A renormalized lower bound for a spin-½ chain with XXZ, XYY and YYZ terms

Each site n ∈ ℤ has a spin ½, with Pauli matrices Xₙ, Yₙ, Zₙ, and

H = Σₙ [−XₙXₙ₊₁Zₙ₊₂ − XₙYₙ₊₁Yₙ₊₂ + 0.5 YₙYₙ₊₁Zₙ₊₂].

Bound the ground-state energy per site, e, by consistent marginals that a matrix-product tensor compresses.

Bounds are rounded outwards (lower ones down, upper ones up). Gaps come from the printed numbers.

Take the matrix-product state with A(↑) = [[0, 2], [−2, 2]] and A(↓) = [[3, 0], [0, 0]]. On the entries 11, 12, 22 of a symmetric M, its transfer map M → ΣAMAᵀ is [[9, 0, 4], [0, −4, 4], [4, −8, 4]], with leading eigenvalue 10.79. Contracting with the left and right fixed points [[0.691, −0.084], [−0.084, 0.309]] and [[0.691, 0.084], [0.084, 0.309]] (shown rounded) gives ⟨XₙXₙ₊₁Zₙ₊₂⟩ = 0.3823, ⟨XₙYₙ₊₁Yₙ₊₂⟩ = 0.2897 and ⟨YₙYₙ₊₁Zₙ₊₂⟩ = −0.3669, so e ≤ −0.855. Bond dimension χ = 48 gives e ≤ −1.093. The best product state found has −0.528, which puts the correlation energy at about 0.565. Gaps to −1.093, in brackets below, are fractions of that.

Minimizing the energy over density matrices of a window whose left and right marginals agree gives e ≥ −1.795 on 3 sites (124%), −1.509 on 4 (74%), −1.220 on 5 (22%), −1.186 on 6 (16%) and −1.160 on 7 (12%), the last in 3 s.

Beyond six sites, keep only ω = (1⊗W⊗1)ρ(1⊗W⊗1)ᵀ, of side 4χ², where W sends the inner spins to the product of their matrices: ↑↑ → [[−4, 4], [−4, 0]], ↑↓ → [[0, 0], [−6, 0]], ↓↑ → [[0, 6], [0, 0]], ↓↓ → [[9, 0], [0, 0]], and so on. If R and L multiply in one more spin's matrix on the right and on the left, the next length's ω′ ⪰ 0 has tr_right ω′ = (1⊗R)ω(1⊗R)ᵀ and tr_left ω′ = (L⊗1)ω(L⊗1)ᵀ. The true state meets all these conditions whatever the tensor, so each entry below is a lower bound on e. A column ends when it stalls, closes the gap or grows costly.

sites | side of ρ | the tensor above | a χ = 3 tensor with energy −0.911 | a χ = 4 tensor with energy −0.935
8 | 256 | −1.184 (16%), 0.2 s | −1.177 (15%), 0.9 s | −1.162 (12%), 4 s
12 | 4096 | −1.184 (16%), 0.5 s | −1.176 (15%), 2 s | −1.156 (11%), 14 s
16 | 65536 | not run | not run | −1.156 (11%), 29 s

With χ = 2, 3 or 4, compression by these tensors does little better than seven full sites. A random χ = 2 tensor gives −1.183 (16%) on 12 sites, which beats the tensor above there. Altogether −1.156 ≤ e ≤ −1.093. The lower bound comes from the table's entry for 16 sites and χ = 4, and the upper from the state with χ = 48, by separate certificates that are not printed.

uncertified mean | optimum on 16 sites, χ = 4 | a trial state of large χ
XₙXₙ₊₁Zₙ₊₂ | 0.4583 | 0.4379
XₙYₙ₊₁Yₙ₊₂ | 0.4841 | 0.4540
YₙYₙ₊₁Zₙ₊₂ | −0.4260 | −0.4033